A one-dimensional complex A₂BC with contact forces

The real line holds two bosons A of mass 2 and charge −1, one particle B of mass 9 and charge −1 and one particle C of mass 9 and charge 2. H = Σpᵢ²/2mᵢ + Σgᵢⱼδ(xᵢ − xⱼ) over six pairs (ħ = 1), with the charges' products g(AA) = 1, g(AB) = 1, g(AC) = −2 and g(BC) = −2. Is A₂BC stable, and where is the bottom E of its spectrum?

Decimal bounds, including those on the margin of stability, are rounded outwards (lower ones down, upper ones up). Percentages come from the printed bounds.

A pair of reduced mass μ has the cusp exp(−κ|x|), with κ = −μg: κ(AA) = −1 × 1 = −1, κ(AB) = −1 × 18/11 = −18/11, κ(AC) = 2 × 18/11 = 36/11 and κ(BC) = 2 × 9/2 = 9. So AC is bound at −½ × 36/11 × 2 = −36/11 and BC is bound at −½ × 9 × 2 = −9.

Hall–Post: the internal kinetic energy is the sum of the pairs' relative ones with weights (mᵢ + mⱼ)/22, and each weight divides that pair's energy. Dropping the AA and AB repulsion leaves E ≥ −2 × (36/11)/(1/2) − 9/(9/11) = −265/11 ≥ −24.0910.

Barta: E is at least the least Hψ/ψ of any positive ψ. The product ψ of the six cusps cancels every δ, and decays in each gap at the rate a = Σκ of the pairs spanning it. With vᵢ = −∂ᵢ ln ψ/mᵢ, the six orderings up to reflection have
ordering | a | v | Hψ/ψ = −Σ½mv² | probability, rounded to sum to 1
AABC | 7/11, 36/11, 171/11 | −7/22, −29/22, −15/11, 19/11 | −49/484 − 841/484 − 2025/242 − 3249/242 = −5719/242 | 0.0751
AACB | 7/11, 36/11, 63/11 | −7/22, −29/22, −3/11, 7/11 | −49/484 − 841/484 − 81/242 − 441/242 = −967/242 | 0.2039
ABAC | 7/11, 106/11, 171/11 | −7/22, −1, −65/22, 19/11 | −49/484 − 9/2 − 4225/484 − 3249/242 = −6475/242 | 0.0255
ABCA | 7/11, 106/11, 7/11 | −7/22, −1, 1, 7/22 | −49/484 − 9/2 − 9/2 − 49/484 = −2227/242 | 0.6233
ACAB | 7/11, 106/11, 63/11 | −7/22, −1, 43/22, 7/11 | −49/484 − 9/2 − 1849/484 − 441/242 = −2479/242 | 0.0693
BAAC | 63/11, 106/11, 171/11 | −7/11, −43/22, −65/22, 19/11 | −441/242 − 1849/484 − 4225/484 − 3249/242 = −6727/242 | 0.0029
The least value, in BAAC, proves E ≥ −6727/242 ≥ −27.7976. The probabilities go as 1/Πa, and averaging with their unrounded values gives E ≤ −177395/18106 ≤ −9.7975.

The v need not be a gradient. Squaring ∂ᵢ + mᵢvᵢ proves E ≥ −max Σ½mv² whenever the separation speeds of two neighbours, before and after their exchange, add up to at least −2g: −2 for AA, −2 for AB, 4 for AC and 4 for BC. The optimum rounds to this, with v reversed and negated in mirror images.
ordering | v | Σ½mv²
AABC | −0.05, −1.05, −0.95, 1.19 | 11.5387
AACB | −0.65, −1.65, −0.67, 1.19 | 11.5375
ABAC | 0, −0.42, −2.52, 0.99 | 11.55465
ABCA | −0.71, −1.08, 0.92, 1.41 | 11.5498
ACAB | −1.46, −0.78, 2.24, 0.61 | 11.56145
BAAC | 0, −1.46, −2.46, 0.86 | 11.5114
In ABCA, for instance, AB has −0.37 − 1.63 = −2 with BACA, BC has 2 + 2 = 4 with ACBA and CA has 0.49 + 3.51 = 4 with ABAC. Hence E ≥ −11.56145.

For an upper bound, let the rate in a gap depend freely on the two groups that it separates: a = 1.5 for A–ABC, 8 for B–A₂C, 13.3 for C–A₂B, 4 for A₂–BC and 10.4 for AB–AC.
ordering | probability, rounded to sum to 1 | v | Σ½mv² | contacts Σga
AABC | 0.1395 | −0.75, −1.25, −31/30, 133/90 | 16.76 | 1.5 + 4 − 26.6 = −21.1
AACB | 0.2319 | −0.75, −1.25, −4/9, 8/9 | 6.569 | 1.5 − 8 − 16 = −22.5
ABAC | 0.0536 | −0.75, −89/90, −1.45, 133/90 | 16.89 | 1.5 + 10.4 − 26.6 = −14.7
ABCA | 0.4757 | −0.75, −89/90, 89/90, 0.75 | 9.926 | 1.5 − 20.8 − 3 = −22.3
ACAB | 0.0892 | −0.75, −89/90, 1.2, 8/9 | 9.959 | −3 − 20.8 + 8 = −15.8
BAAC | 0.0101 | −8/9, −1.2, −1.45, 133/90 | 16.93 | 8 + 10.4 − 26.6 = −8.2
The unrounded entries give E ≤ −10.5020, and sums of 3, 8 and 24 such functions, with identical particles told apart and then symmetrized, give −10.6902, −10.7712 and −10.8268 (1.3 s).

Against E ≤ −10.8268, relative gaps are 123% for Hall–Post, 157% for Barta and 6.6% for the unrounded v, whose bound is −11.5454 (20 ms). Dropping the AA repulsion lowers that to −12.291. Dropping the AB repulsion lowers that to −14.667. Uncertified, the optimum's multipliers (and the trial state) give probability 0.360 (0.444) to ABCA, 0.200 (0.223) to AACB and 0.199 (0.173) to AABC, the trial state's three likeliest orderings, while ⟨δ⟩ is 0.38 (0.59) for AA, 0.94 (1.26) for AB, 2.21 (1.87) for AC and 8.26 (8.62) for BC.

The same bound on the fragments gives thresholds of at least −10.6221 for A + ABC, −9 for A₂ + BC, at least −5.3295 for B + A₂C, −36/11 for AB + AC and 0 for C + A₂B. So A₂BC is stable, by at least 0.2047, or about 1.9% of |E|.